The one-dimensional soft-Coulomb model of H₂

Two electrons on a continuous line repel by w(r) = 1/√(r² + 0.25), in atomic units. Fixed nuclei of charges 1 and 1 at x = −2 and 2 attract each with v(x) = −1/√((x + 2)² + 0.25) − 1/√((x − 2)² + 0.25). E is the lowest singlet. Nuclear repulsion is not included.

Bounds, including those on v, orbital energies and Onsager's cost, are rounded outwards (lower ones down, upper ones up). Gaps come from the printed numbers.

Cutting the line at ±8 with Neumann conditions can only lower E, and v ≥ −0.266 outside. With one or two electrons out there, their repulsion dropped and the rest bounded as below, the energy is at least −1.467 − 0.266 = −1.733 or −2 × 0.266 = −0.532. So a lower bound for |x| < 8 holds on the whole line, up to −1.733.

At the nuclei, v(2) = −1/√16.25 − 2 = −2.248. Inside the cuts, orbitals 1 to 4 have energies of at least −1.467, −1.404, −0.673, −0.448. Dropping w gives E ≥ −2 × 1.467 = −2.934.

Onsager: w is positive definite, so the two electrons with countercharges 0.6 and 0.6 at −2 and 2 have energy ≥ 0, self-terms included. In place of their repulsion, v becomes −0.4/√((x + 2)² + 0.25) − 0.4/√((x − 2)² + 0.25), at a cost of ½(2 + 0.6² + 0.6²)w(0) + 0.36w(4) ≤ 2.810. The new levels inside the cuts give E ≥ −2 × 0.529 − 2.810 = −3.868, worse than dropping w.

A preliminary trial state gives E ≤ −2.59. Bazley's inequality w ≥ P[P(w + c)⁻¹P]⁻¹P − c holds for any projection P and shift c > 0. If P keeps the orbital products with energy under the cutoff −2.59 + c, all others stay at or above −2.59, and a finite matrix gives the bound. For the orbitals (1,1) alone, ⟨w⟩ ≈ 0.745 would become 1/0.790202 − 0.7 ≈ 0.565 at c = 0.7. The cutoff −1.89 keeps six singlets and gives −2.601. The best trial state's main configurations in the first eight orbitals have these uncertified weights.
orbitals | energy | in that matrix's lowest state | in the best trial state
(1,1) | −2 × 1.467 = −2.934 | 0.5625 | 0.5595
(2,2) | −2 × 1.404 = −2.808 | 0.4259 | 0.4280
(1,3) | −1.467 − 0.673 = −2.140 | 0.0116 | 0.0117
(2,4) | −1.404 − 0.448 = −1.852 | left out | 0.0003
all others | – | under 0.0005 | 0.0005

Rayleigh–Ritz with walls at ±8 gives upper bounds, and gaps are relative to w's effect, 0.334.
c | cutoff | Neumann states | lower | upper | gap | time
0.7 | −1.89 | 6 | −2.6003 | −2.5985 | 0.54% | 20 ms
1.5 | −1.09 | 17 | −2.59989 | −2.59972 | 0.051% | 20 ms
3 | 0.41 | 51 | −2.599856 | −2.599831 | 0.0075% | 30 ms
10 | 7.41 | 205 | −2.5998480 | −2.5998439 | 0.0012% | 60 ms
Neumann cuts at ±3 give −2.921 inside and −2.701 outside, and walls there give −2.148. Neumann cuts at ±5 give −2.604 inside and −1.940 outside, and walls there give −2.595. Altogether −2.5998480 ≤ E ≤ −2.5998439.

Moving the two nuclei gives:
distance | nuclear repulsion | that plus E
3 | w(3) = 0.3288 | [−2.36203, −2.36202]
3.5 | w(3.5) = 0.2828 | [−2.35380, −2.35379]
4 | w(4) = 0.24806947 | [−2.3517786, −2.3517744]
4.5 | w(4.5) = 0.2209 | [−2.35158, −2.35157]
5.5 | w(5.5) = 0.1811 | [−2.35196, −2.35195]